A stack of three layers of electrons and holes

Fermions with the Coulomb interaction fill parallel planes, each with density 1/(πr_s²) and a neutralizing background in that plane, with no tunnelling. In Hartree units, we bound the ground-state energy per particle, ε, for d = 1, 3 and 5.

Layer | Height z | Charge | r_s | Flavours | Principal masses
1 | 0 | −1 | 3 | 2 | 1, 4
2 | d | 1 | 3 | 1 | 1, 4
3 | 2d | −1 | 1.5 | 6 | 0.5

Bounds on ε are rounded outwards (lower ones down, upper ones up). Gaps and the trial's gain come from the printed numbers.

A layer with ν flavours has kinetic energy at least t = 1/(ν m r_s²), and its Fermi sea has the exchange energy −8/(3π√ν r_s), with m the masses' geometric mean and exchange reduced by the ellipse. From above, each layer is independently a sea, a polarized sea or a crystal (a polarized determinant of Gaussians on a triangular lattice). Let x be its share of the particles.

Layer | Share x | t | Exchange | Best state | Kinetic | Potential
1 | 1/6 | 0.02778 | −0.194 | polarized | 0.0556 | −0.2747
2 | 1/6 | 0.05556 | −0.275 | sea | 0.0556 | −0.2747
3 | 4/6 | 0.14815 | −0.231 | sea | 0.1481 | −0.2310
So Σxt = 0.1127 and ε ≤ −0.128.

From below (Onsager, Lieb–Narnhofer), smear each charge of layer i, and its background, over a ball of radius Rᵢ, and let zᵢⱼ be the layers' distances. By Newton's theorem that can only lower repulsion, and leaves attraction alone if Rᵢ + Rⱼ ≤ zᵢⱼ. The smeared energy is positive, once the self-energies 3x/(5R) are added. A sheet's potential is −2πn|z|, so unsmearing the backgrounds costs xᵢ⟨|zᵢⱼ + h − h′| − zᵢⱼ⟩/r_s,j² for each ordered pair of layers, h and h′ being heights in their balls. Within a layer that's 18xR/(35r_s²). For hollow shells 3/5 and 18/35 become 1/2 and 2/3.

d = 1 | 1 | 2 | 3
R | 0.67 | 0.33 | 0.67
R/r_s | 0.22 | 0.11 | 0.45
self-energy | 0.1493 | 0.3030 | 0.5970
own background | 0.0064 | 0.0031 | 0.1021
Opposite charges about touch for 1–2 (0.67 + 0.33 ≤ 1) and 2–3 (0.33 + 0.67 ≤ 1). No two layers' balls overlap. So ε ≥ 0.1127 − 1.0493 − 0.1116, which certifies −1.049.

d = 3 | 1 | 2 | 3
R | 1.57 | 1.43 | 1.57
R/r_s | 0.52 | 0.48 | 1.0
self-energy | 0.0637 | 0.0699 | 0.2548
own background | 0.0150 | 0.0136 | 0.2392
Opposite charges about touch for 1–2 (1.57 + 1.43 ≤ 3) and 2–3 (1.43 + 1.57 ≤ 3). No two layers' balls overlap. So ε ≥ 0.1127 − 0.3884 − 0.2678, which certifies −0.544.

d = 5 | 1 | 2 | 3
R | 2.5 | 2.5 | 1.62
R/r_s | 0.83 | 0.83 | 1.1
self-energy | 0.0400 | 0.0400 | 0.2469
own background | 0.0238 | 0.0238 | 0.2469
Opposite charges about touch for 1–2 (2.5 + 2.5 ≤ 5). No two layers' balls overlap. So ε ≥ 0.1127 − 0.3269 − 0.2945, which certifies −0.509.

ε ≥ | d = 1 | d = 3 | d = 5
equal shells | −0.999 (R = 0.5) | −0.555 (R = 1.5) | −0.555 (R = 1.5)
unequal shells | −0.907 | −0.549 | −0.529
unequal balls | −1.049 | −0.544 | −0.509
best gap/0.241, the trial's gain over Σxt | 323% | 173% | 158%